Ground-state bootstrap of a triangle of quartic oscillators

On the whole of ℝ³, with ħ = 1, H = ½(p_x² + p_y² + p_z²) + V and
  V = (x⁴ + y⁴ + z⁴) + [(x² − z²)² + (y² − z²)²] + 3(x² − y²)² + 0.25(x + y + z).
Bound the ground energy E₀ on both sides.

Bounds, including derived ones, are rounded outwards (lower ones down, upper ones up). Widths, growth factors and percentages come from the printed numbers, and keep two significant digits.

Expanded, V = 5x⁴ − 6x²y² − 2x²z² + 5y⁴ − 2y²z² + 3z⁴ + 0.25x + 0.25y + 0.25z. The ground state is invariant under (x, y) → (y, x). The partial derivatives of V are
  V_x = 20x³ − 12xy² − 4xz² + 0.25
  V_y = −12x²y + 20y³ − 4yz² + 0.25
  V_z = −4x²z − 4y²z + 12z³ + 0.25
Stationarity, ⟨[H, O]⟩ = 0, gives
  O = xp_x: ⟨p_x²⟩ = 20⟨x⁴⟩ − 12⟨x²y²⟩ − 4⟨x²z²⟩ + 0.25⟨x⟩
  O = zp_z: ⟨p_z²⟩ = −4⟨x²z²⟩ − 4⟨y²z²⟩ + 12⟨z⁴⟩ + 0.25⟨z⟩
  O = p_x: 20⟨x³⟩ − 12⟨xy²⟩ − 4⟨xz²⟩ + 0.25 = 0
  O = p_z: −4⟨x²z⟩ − 4⟨y²z⟩ + 12⟨z³⟩ + 0.25 = 0
  O = xp_z − zp_x: −24⟨x³z⟩ + 8⟨xy²z⟩ + 16⟨xz³⟩ + 0.25⟨x⟩ − 0.25⟨z⟩ = 0
So E₀ = ⟨ε⟩, with ε = 15x⁴ − 18x²y² − 6x²z² + 15y⁴ − 6y²z² + 9z⁴ + 0.375x + 0.375y + 0.375z.

Every state has ⟨O†O⟩ ≥ 0, and the ground state also has ⟨O†[H, O]⟩ ≥ 0, as O cannot lower its energy. For O = ∂_x + W, with a polynomial W, these are ⟨P⟩ ≥ 0 and ⟨N⟩ ≥ 0, where
  P = xV_x + W² − W_x, N = ½V_xx − 2WV_x + 0.5|∇W|², and likewise in the other variables.

From below:
  O = ∂_x + 1.3x − 0.2x² + 0.1y²: P₁ = 20.04x⁴ − 12.04x²y² − 4x²z² + 0.01y⁴ − 0.52x³ + 0.26xy² + 1.69x² + 0.65x − 1.3
  O = ∂_y + 1.3y + 0.1x² − 0.2y²: P₂ = 0.01x⁴ − 12.04x²y² + 20.04y⁴ − 4y²z² + 0.26x²y − 0.52y³ + 1.69y² + 0.65y − 1.3
  O = ∂_z + 0.1 + 1.3z + 0.1x² + 0.1y² − 0.2z²: P₃ = 0.01x⁴ + 0.02x²y² − 4.04x²z² + 0.01y⁴ − 4.04y²z² + 12.04z⁴ + 0.26x²z + 0.26y²z − 0.52z³ + 0.02x² + 0.02y² + 1.65z² + 0.91z − 1.29
  ε − 0.5P₁ − 0.5P₂ − 0.5P₃ = 4.97x⁴ − 5.97x²y² − 1.98x²z² + 4.97y⁴ − 1.98y²z² + 2.98z⁴ + 0.26x³ − 0.13x²y − 0.13x²z − 0.13xy² + 0.26y³ − 0.13y²z + 0.26z³ − 0.855x² − 0.855y² − 0.825z² + 0.05x + 0.05y − 0.08z + 1.945
This equals 1.15 + vᵀGv, where the positive pivots of G's Gaussian elimination show that it is a sum of squares:
  v = (z², y², x², z, y, x, 1), G = [2.98, −0.99, −0.99, 0.13, 0, 0, −0.45; −0.99, 4.97, −2.985, −0.065, 0.13, −0.065, −0.47; −0.99, −2.985, 4.97, −0.065, −0.065, 0.13, −0.47; 0.13, −0.065, −0.065, 0.075, 0, 0, −0.04; 0, 0.13, −0.065, 0, 0.085, 0, 0.025; 0, −0.065, 0.13, 0, 0, 0.085, 0.025; −0.45, −0.47, −0.47, −0.04, 0.025, 0.025, 0.795], pivots ≈ 3.0, 4.6, 2.3, 0.069, 0.081, 0.081, 0.048
Hence E₀ ≥ 1.15.

From above:
  O = ∂_x + 6.1x: N₄ = −244x⁴ + 146.4x²y² + 48.8x²z² + 30x² − 6y² − 2z² − 3.05x + 18.605
  O = ∂_y + 6.1y: N₅ = 146.4x²y² − 244y⁴ + 48.8y²z² − 6x² + 30y² − 2z² − 3.05y + 18.605
  O = ∂_z + 4.7z: N₆ = 37.6x²z² + 37.6y²z² − 112.8z⁴ − 2x² − 2y² + 18z² − 2.35z + 11.045
  −ε − 0.08N₄ − 0.08N₅ − 0.1N₆ = 4.52x⁴ − 5.424x²y² − 1.664x²z² + 4.52y⁴ − 1.664y²z² + 2.28z⁴ − 1.72x² − 1.72y² − 1.48z² − 0.131x − 0.131y − 0.14z − 4.0813
This equals −7 + vᵀGv:
  v = (z², y², x², z, y, x, 1), G = [2.28, −0.832, −0.832, 0, 0, 0, −0.78; −0.832, 4.52, −2.712, 0, 0, 0, −0.9; −0.832, −2.712, 4.52, 0, 0, 0, −0.9; 0, 0, 0, 0.08, 0, 0, −0.07; 0, 0, 0, 0, 0.08, 0, −0.0655; 0, 0, 0, 0, 0, 0.08, −0.0655; −0.78, −0.9, −0.9, −0.07, −0.0655, −0.0655, 2.9187], pivots ≈ 2.3, 4.2, 2.1, 0.080, 0.080, 0.080, 0.15
Hence E₀ ≤ 7.

Give weight 1 to x, y and z and weight 2 to each momentum. Both conditions, for all O up to a total weight, and stationarity, for products of two such O, form a semidefinite program in the moments. Its least and greatest ⟨H⟩ bound E₀, and its duals are checked exactly. The width between the bounds is relative to the zero-point energy, E₀ − min V ≈ 3.09.

constraints | free moments | lower | upper | width | seconds
⟨V⟩ with position moments only | 21 | −0.2233 | none | — | 0.03
weight 2, without ⟨O†[H, O]⟩ ≥ 0 | 18 | 1.41 | none | — | 0.04
weight 2 (13 operators) | 28 | 1.41 | 6.39 | 1.6 | 0.07
weight 3 (32 operators) | 78 | 2.847 | 3.13 | 0.092 | 0.5
weight 4 (71 operators) | 149 | 2.87069 | 2.8794 | 0.0028 | 5
weight 5 (140 operators) | 297 | 2.8711910 | 2.871255 | 2.1×10⁻⁵ | 57

Trial states give E₀ ≤ 2.889 (Hartree product) and E₀ ≤ 2.8712000 (24 oscillator states a variable). The bootstrap's upper bound passes the first at weight 4.

With constraints left out at weight 3, each bound's distance from the opposite end of the best interval, [2.8711910, 2.8712000], grows by the factor in brackets:

restriction | lower | upper
no O above weight 2 mixes three variables | 2.847 (×1.0) | 3.13 (×1.0)
⟨O†O⟩ only without momenta | 0.30 (×110) | 5.72 (×11)
⟨O†[H, O]⟩ ≥ 0 only to weight 2, stationarity kept | 1.41 (×60) | 6.39 (×14)
⟨O†O⟩ only to weight 2 | 1.41 (×60) | 6.21 (×13)
no O of weight 3 acts on z | 2.41 (×19) | 3.65 (×3.0)

The same constraints bound other means. The further columns are uncertified.

mean of | certified at weight 3 | a loose optimum at weight 2, without ⟨O†[H, O]⟩ ≥ 0 | Hartree product state
x | [−0.075, −0.009] | −0.014 | −0.038
z | [−0.083, −0.020] | −0.023 | −0.048
x² | [0.182, 0.223] | 0.40 | 0.20
z² | [0.207, 0.241] | 0.40 | 0.22
xy | [−0.018, 0.022] | 0.00082 | 0.0015
yz | [−0.013, 0.017] | 0.00065 | 0.0018
x⁴ | [0.100, 0.131] | 0.16 | 0.099
p_x² | [1.32, 1.49] | 0.63 | 1.35

O = x − y + 0.03x² − 0.02xz − 0.03y² + 0.02yz − 0.24x³ − 0.11x²y + 0.11xy² + 0.24y³ has zero mean, ⟨O[H, O]⟩ ≤ 0.8271 and ⟨O²⟩ ≥ 0.2819, so E₁ − E₀ ≤ 2.935 (diagonalization gives 2.240). The variance of z is at least 0.2, so the dipole sum rule makes its polarizability at least 4 × 0.2² ≥ 0.160. A Gaussian with variances 0.18, 0.18 and 0.2, centred at (−0.03, −0.03, −0.04), gives E₀ ≤ 2.995, above the best upper bound by 4.0% of the zero-point energy.